The ground-state spin of spins 1 on a polyhedron of 16 triangles and 2 quadrilaterals

All 12 sites have spin s = 1. H = Σ J Sᵢ·Sⱼ over 28 bonds:
J = 1 on the path 1–2–…–12, 1–6, 1–8, 1–9, 2–4, 2–5, 2–6, 3–9, 3–10, 4–10, 4–11, 5–7, 5–11, 6–8, 7–12, 8–12, 9–12, 10–12
Without diagonalizing, which total spin from 0 to 12 has the least energy E(S)? M is the total Sᶻ.

Bounds are rounded outwards (lower ones down, upper ones up). Differences and the percentage come from the printed bounds.

Lieb–Mattis fails on the loop 1–2–6–1, with its 3 antiferromagnetic bonds. A best collinear state turns 2, 4, 6, 7, 9, 11 down and frustrates 1–8, 2–4, 2–6, 3–10, 4–11, 6–7, 8–12, 10–12, for an energy −28 + 2×8 = −12 and |M| = 0.

S(A) sums the spins on the sites A, and a ⊗ b → c gives the sizes of two spins and of their sum. In a coupled state Sᵢ acts as gᵢS(A) (projection theorem), with g = 1 at first. Joining A to B adds the energy K times the product S(A)·S(B), where K = Σ J gᵢgⱼ over the bonds between them:
  Align S(1,3,12) to 3: g = 1/3.
  Align S(2,7,11) to 3: g = 1/3.
  S(1,3,12) with S₉, 3 ⊗ 1 → 2: product (6 − 12 − 2)/2 = −4, K = 3×1×(1/3) = 1, energy −4; g scales by (12 − 4)/6 = 4/3 and −1/3.
  S₄ with S₁₀, 1 ⊗ 1 → 0: product (0 − 2 − 2)/2 = −2, K = 1, energy −2.
  S₆ with S₈, 1 ⊗ 1 → 0: product (0 − 2 − 2)/2 = −2, K = 1, energy −2.
  S(1,3,9,12) with S(2,7,11), 2 ⊗ 3 → 1: product (2 − 6 − 12)/2 = −8, K = 4×1×(1/3)×(4/9) = 16/27, energy −128/27; g scales by (6 − 8)/2 = −1 and 2.
  S(1,2,3,7,9,11,12) with S₅, 1 ⊗ 1 → 0: product (0 − 2 − 2)/2 = −2, K = 3×1×(2/3) = 2, energy −4.
So min E ≤ −2×4 − 2×2 − 128/27 = −452/27, with S = 0. A matrix-product state certifies E(0) ≤ −19.019. Any sector with a lower bound above that is out.

Split H − 4.5M into solvable pieces and their symmetry images, whose minima add up to a lower bound. M′ is a piece's own M:
  0.25 S(1,2,6)² − M′ is least at spin 1: 0.25×2 − 1×1 = −0.5 [8 images]
  0.25 S(1,6,8)² − M′ is least at spin 1: 0.25×2 − 1×1 = −0.5; likewise S(3,4,10)², S(4,10,11)² and S(6,7,8)²
  0.25 S(2,4,5)² − 0.5M′ is least at spin 0: 0.25×0 − 0.5×0 = 0; likewise S(2,5,6)², S(8,9,12)² and S(9,10,12)²
  0.5 S(1,3)·S(2,9) − 1.5M′ is least at 2 ⊗ 2 → 2: 0.5×(−3) − 1.5×2 = −4.5; likewise S(5,12)·S(7,11)
Bonds in several pieces get their full J: 2×0.5 = 1 on 1–2, 1–6, 2–4, 2–5, 4–10 (and bonds equivalent by symmetry). The pieces' fields total 1.5 + 3×1 = 4.5 on 1, 3, 7, 11; 1.5 + 2×1 + 2×0.5 = 4.5 on 2, 5, 9, 12; 4×1 + 0.5 = 4.5 on 4, 6, 8, 10. Subtract the squares' s(s+1) terms, 24. The sum is −8×0.5 − 4×0.5 − 2×4.5 − 24 = −39, so at M = S, E(S) ≥ −39 + 4.5S. That reaches −19.019 at S ≈ 4.44, and excludes S ≥ 5.

A moment bound minimizes ⟨H⟩ requiring only ⟨O†O⟩ ≥ 0 for spin polynomials O of a given degree (at degree 3, scalars and vectors on connected sites), and that S² acts as S(S+1) in the moments used. Optimality adds two facts about a sector's lowest state: ⟨[H, Sᵢ·Sⱼ×Sₖ]⟩ = 0, and ⟨[O, [H, O]]⟩ ≥ 0 for O = Σ c Sᵢ·Sⱼ. Certified bounds on E(S) (costs are for S = 0), with a dash where one wasn't run:
S | multiplets | degree 1 (15 moments, <0.1 s) ≥ | degree 2 (348, 0.8 s) ≥ | + optimality (348, 0.7 s) ≥ | + degree 3 (3377, 26 s) ≥ | trial ≤
0 | 4213 | −27.876 | −19.860 | −19.724 | −19.236 | −19.019
1 | 11,298 | −27.442 | −19.449 | −19.320 | −18.876 | −18.565
2 | 15,026 | −26.495 | −18.408 | – | – | –
3 | 14,938 | −24.984 | −16.720 | – | – | –
4 | 12,078 | −22.878 | −14.379 | – | – | –
The spins not listed are already excluded.

Degree 1 removes none; degree 2 removes S = 2, 3 and 4; optimality removes none; degree 3 removes S = 1. E(0) is enclosed to 0.217 (1.1% of 19.019). So the ground state has S = 0, as the collinear state suggests. The lowest level of another spin lies between −18.876 + 19.019 = 0.143 and −18.565 + 19.236 = 0.671 higher. In H − hM, no higher spin crosses before h = 0.143.

Uncertified, symmetrized ⟨Sᵢ·Sⱼ⟩ at S = 0 in the last relaxation (trial state in brackets), for one bond of each symmetry class: −1.15 (−1.20) on 1–2, −0.25 (−0.12) on 1–6, −0.54 (−0.54) on 2–4, −0.60 (−0.60) on 2–5, −1.28 (−1.48) on 4–10.